Temple and Lehmann bounds for a Woods–Saxon well in the s wave

In the continuum in three dimensions, H = −21∇² + V(r), in MeV and fm, with V(r) = −50/(1 + e^((r − 7)/0.8)). Bound the lowest level E with ℓ = 0, using N-term polynomials in r times r e^(−0.5r) or in r² times r e^(−0.06r²) as reduced radial functions. Errors are relative to the binding energy.

Bounds are rounded outwards (lower ones down, upper ones up), and Temple's parameter ρ is rounded down. Errors and the gap come from the printed numbers.

Temple's bound, E ≥ ⟨H⟩ − σ²/(ρ − ⟨H⟩) with σ² = ⟨H²⟩ − ⟨H⟩², follows from (H − E)(H − ρ) ≥ 0. It needs a ρ above ⟨H⟩ and no higher than the rest of this sector's spectrum. Interval arithmetic shows V ≥ −0.12 − 57.33320775 sech²(0.095r). That Pöschl–Teller potential, a constant plus 21[α²s(s − 1)/sinh²(αr) − α²b(b + 1) sech²(αr)] with α = 0.095, s = 1 and b = 16.9, adds 21[−α²(b − s − 2n)²] to that constant for n nodes. It therefore has its second level at −0.12 + 21[−(0.095·13.9)²] ≈ −36.738, so take ρ = −36.8. For reference, node counting gives −44.616082 < E < −44.616081. The tables give the N-term Ritz upper bound, that state's variance and Temple bound, and Lehmann's lower bound. Brackets give errors from the middle of the node count's interval.

For u = r e^(−0.5r), Hu/u = 21/r − 5.25 − 50/(1 + e^(1.25r − 8.75)). ⟨1/r⟩ = 1/2 = 0.5 and ⟨1/(1 + e^(1.25r − 8.75))⟩ ≈ 0.950057, so ⟨H⟩ ≈ −42.2529. The square is 441/r² − 220.5/r + 27.5625 − 2100/(r(1 + e^(1.25r − 8.75))) + 525/(1 + e^(1.25r − 8.75)) + 2500/(1 + e^(1.25r − 8.75))², so ⟨H²⟩ ≈ 220.5 − 110.3 + 27.6 − 1032.8 + 498.8 + 2307.9 ≈ 1911.7 and σ² ≈ 126.4. Temple subtracts 126.4/5.453 ≈ 23.18.
With u normalized and ru added, the matrices of 1, H and H² are S ≈ [[1, 3], [3, 12]], H ≈ [[−42.2529, −127.737], [−127.737, −453.392]] and G ≈ [[1911.69, 5567.22], [5567.22, 19548.5]]. From the unrounded entries, Ritz's equation is λ² + 64.6677λ + 946.771 ≈ 0. Lehmann's bound, the best Temple bound in the span, is the root below ρ of det(G − ρH − λ(H − ρS)), here λ² + 43.2649λ − 1146.58 ≈ 0.
N | Ritz | its σ² | its Temple bound | Lehmann
1 | −42.25 (5.3%) | 126.4 | −65.5 (47%) | −65.5 (47%)
2 | −42.26 (5.3%) | 119 | −64.1 (44%) | −61.9 (39%)
3 | −44.06 (1.2%) | 25.8 | −47.7 (6.9%) | −46.9 (5.1%)
4 | −44.25 (0.82%) | 41.4 | −49.9 (12%) | −46.2 (3.6%)
6 | −44.518 (0.22%) | 6.81 | −45.41 (1.8%) | −45.07 (1.0%)
8 | −44.553 (0.14%) | 8.78 | −45.7 (2.4%) | −44.95 (0.75%)
At N = 8 (1.7 s), the Ritz state's innermost 1% of probability carries 63% of σ², and its outermost 1% carries 19%.

For u = r e^(−0.06r²), Hu/u = 7.56 − 0.3024r² − 50/(1 + e^(1.25r − 8.75)). ⟨r²⟩ = 25/2 = 12.5 and ⟨1/(1 + e^(1.25r − 8.75))⟩ ≈ 0.9646073, so ⟨H⟩ ≈ −44.450365. The square is 57.1536 − 4.572288r² + 0.09144576r⁴ − 756/(1 + e^(1.25r − 8.75)) + 30.24r²/(1 + e^(1.25r − 8.75)) + 2500/(1 + e^(1.25r − 8.75))², so ⟨H²⟩ ≈ 57.15360 − 57.15360 + 23.81400 − 729.24312 + 342.47328 + 2343.95582 ≈ 1980.99998 and σ² ≈ 5.1650. Temple subtracts 5.1650/7.6504 ≈ 0.6751.
Adding r²u gives S ≈ [[1, 12.5], [12.5, 260.417]], H ≈ [[−44.4504, −550.509], [−550.509, −9917.34]] and G ≈ [[1981, 24522.1], [24522.1, 401160]]. From the unrounded entries, Ritz's equation is λ² + 74.2103λ + 1322.59 ≈ 0. Lehmann's is λ² + 67.3243λ + 1007.42 ≈ 0.
N | Ritz | its σ² | its Temple bound | Lehmann
1 | −44.45 (0.37%) | 5.17 | −45.13 (1.2%) | −45.13 (1.2%)
2 | −44.467 (0.33%) | 4.04 | −45.00 (0.86%) | −44.88 (0.59%)
3 | −44.587 (0.065%) | 1.36 | −44.77 (0.34%) | −44.75 (0.30%)
4 | −44.6113 (0.011%) | 0.281 | −44.648 (0.072%) | −44.646 (0.067%)
6 | −44.6146 (0.0033%) | 0.111 | −44.629 (0.029%) | −44.629 (0.029%)
8 | −44.61584 (0.00054%) | 0.0239 | −44.6189 (0.0063%) | −44.6189 (0.0063%)
At N = 8 (1.8 s), the Ritz state's innermost 1% of probability carries 5% of σ², and its outermost 1% carries 44%. The node count's ρ = −32.1 would take Lehmann's bound to −44.6174 (0.0030%).

With ρ = −36.8, the tables give at best −44.6189 ≤ E ≤ −44.61584, a gap of 0.0069%.